Ground-state conditions on ⟨Z⟩ for the spin-1/2 XY model in a field on the bilayer triangular lattice, J = (1, 0.6), h = 1.5

Spins 1/2 with Pauli matrices X, Y, Z sit on the infinite bilayer triangular lattice. Its 2D cell has two sites (A1, A2), and A1(1,0) is A1 shifted by (1,0) cells. Each cell's seven bonds form two symmetry classes:
class 1, J₁ = 1: A1–A1(1,0), A1–A1(0,1), A1–A1(1,−1), A2–A2(1,0), A2–A2(0,1), A2–A2(1,−1) (in a layer, making separate nets)
class 2, J₂ = 0.6: A1–A2 (rungs, making dimers)
H = Σ J (XᵢXⱼ + YᵢYⱼ) − h Σ Zᵢ counts each bond once, with h = 1.5. Bound m, the mean of ⟨Z⟩ over the sites, from both sides, for every periodic state that has the least energy per site, e.

Bounds and ranges are rounded outwards (lower ends down, upper ends up), and a tiny safety margin can shift even round values. Widths and percentages come from the printed numbers.

Let t₁, t₂ be the means of ⟨XX + YY⟩ over each class and m that of ⟨Z⟩ over the sites. Then e = 3t₁ + 0.3 t₂ − 1.5 m. Averaged over spin rotations about z, a bond has ⟨XX⟩ = ⟨YY⟩ = t/2. A ground state is stationary, ⟨[H, O]⟩ = 0 for any local O. It is also stable, ⟨P†[H, P]⟩ ≥ 0, as no local operator P can lower its energy (Bratteli–Kishimoto–Robinson). Both conditions are linear in the state, so they survive averaging over symmetries.

Call A1 site 0 and its neighbours A1(1,0), A1(−1,0), A1(0,1), A1(0,−1), A1(1,−1), A1(−1,1), A2 sites 1 to 7. Then
  [H, X₀]/2i = −1.5 Y₀ − Z₀Y₁ − Z₀Y₂ − Z₀Y₃ − Z₀Y₄ − Z₀Y₅ − Z₀Y₆ − 0.6 Z₀Y₇
  [H, Y₀]/2i = 1.5 X₀ + Z₀X₁ + Z₀X₂ + Z₀X₃ + Z₀X₄ + Z₀X₅ + Z₀X₆ + 0.6 Z₀X₇
For P = aX₀ + ibY₀, stability reads a²(1.5 m − 3t₁ − 0.3 t₂) + 2ab(−1.5) + b²(1.5 m − 3t₁ − 0.3 t₂) ≥ 0 for all real a and b. In particular a = ±b gives 3m − 6t₁ − 0.6 t₂ − 3 ≥ 0 and 3m − 6t₁ − 0.6 t₂ + 3 ≥ 0.

Any state bounds e from above. These repeat a unit along the given cell vectors, perhaps with commuting or disjoint gates on top, so that interval arithmetic can evaluate them on the infinite lattice.
optimized unit | repeated by | e ≤
six unentangled spins | (1,1) (1,−2) | −2.1125 + 10⁻⁶
six spins with 21 commuting gates exp(−iθSᶻSᶻ), one a bond, in local axes | (1,1) (1,−2) | −2.1713
two 12-site clusters | (3,0) (2,−4) | −2.1463
two 9-site clusters joined by four 4-site and one 2-site gate | (3,0) (0,3) | −2.1637

The matrix ⟨P†Q⟩ over any list of operators is positive semidefinite in every state. A ground state averaged over symmetries keeps its energy, so entries can be equated under translations and 24 point operations, and many vanish or coincide by spin symmetries and time reversal. Optimizing over the remaining entries, or moments, is a semidefinite program, whose dual certificate is verified in interval arithmetic. The list is centred on A1, with 1 included, and reach is the sum of an operator's sites' distances from the centre, in bonds. This positivity uses X, Y, Z to reach 2 (78); H's own bond strings to reach 2 (26); other Pauli strings on bonds to reach 1 (49); products of spins two steps apart to reach 2 (297). Stability uses X, Y, Z to reach 2 (78); bond strings to reach 2 (117). The equations come from those short products O of two listed operators whose commutator needs no new moment. Each row minimizes and maximizes m, and also e where no trial energy is assumed.
row | constraints | moments | equations | m | width, of the possible 2 | e | seconds for m
1 | positivity, and e at most the unentangled state's | 480 | 0 | −0.002 to 0.646 | 32% | ≥ −2.3307 | 3
2 | positivity, and e at most the best trial state's | 480 | 0 | 0.041 to 0.594 | 28% | ≥ −2.3307 | 3
3 | positivity and stationarity, with no trial state | 480 | 5 | −1.000 to 1.000 | 100% | −2.3307 to 3.7220 | 2
4 | row 3, and stability for P on one site | 480 | 5 | −0.277 to 1.000 | 64% | −2.3307 to −1.4999 | 2
5 | row 3, and stability for sums of one-site operators | 522 | 5 | −0.123 to 0.801 | 46% | −2.3307 to −1.4999 | 3
6 | row 5, with bond strings in those sums | 1301 | 61 | 0.004 to 0.780 | 39% | −2.3296 to −1.4999 | 7
7 | row 6 without stationarity | 1301 | 0 | 0.004 to 0.780 | 39% | −2.3297 to −1.4999 | 7
8 | row 6, and e at most the best trial state's | 1301 | 61 | 0.070 to 0.579 | 25% | ≥ −2.3296 | 6
9 | row 8 with longer lists | 2365 | 98 | 0.104 to 0.550 | 22% | ≥ −2.3022 | 23

Row 9 takes X, Y, Z to reach 3 (168); H's own bond strings to reach 4 (122); other Pauli strings on bonds to reach 2 (91) for positivity and X, Y, Z to reach 3 (168) for stability. The trial energy alone (row 2) leaves a window of 0.553, stability and stationarity alone (row 6) leave 0.776, and together (row 8) they leave 0.509. With no wavefunction at all, the conditions prove e ≤ −1.4999, which is weaker than even the unentangled state.

The rows' certificates aren't printed. Row 9 gives the best lower bound on e, and a trial state the best upper one. So −2.3022 ≤ e ≤ −2.1713, which is 0.0588 to 0.1897 below the unentangled state's −2.1125. Diagonalizing 16 sites with periods (3,−2) (1,2) gives an uncertified −1.9252, which the upper bound rules out for the infinite lattice.
The result is 0.104 ≤ m ≤ 0.550, from row 9. The unentangled state has 0.417, and the best trial state has 0.385. Row 8 also bounds other symmetry-averaged means:
mean | proved range
t₁ | −0.602 to −0.358
t₂ | −1.411 to −0.332
XX on A1–A2(1,0) (2 steps apart) | 0.042 to 0.268
XX on A1–A1(1,1) (2 steps apart) | 0.047 to 0.519
XX on A1–A2(1,1) (3 steps apart) | −0.604 to 0.172
XX on A1–A2(2,0) (3 steps apart) | −0.426 to 0.511

At other fields, row 6 needs no trial state to give:
h | m | e | width of e's range, relative to its lower end
0.5 | −0.277 to 0.556 | −2.1348 to −0.6525 | 69%
1 | −0.142 to 0.680 | −2.2057 to −1.0001 | 55%
2 | 0.168 to 0.864 | −2.5124 to −1.9999 | 20%
2.5 | 0.362 to 0.943 | −2.7642 to −2.4999 | 9.6%
3.5 | 0.848 to 1.000 | −3.5094 to −3.4999 | 0.27%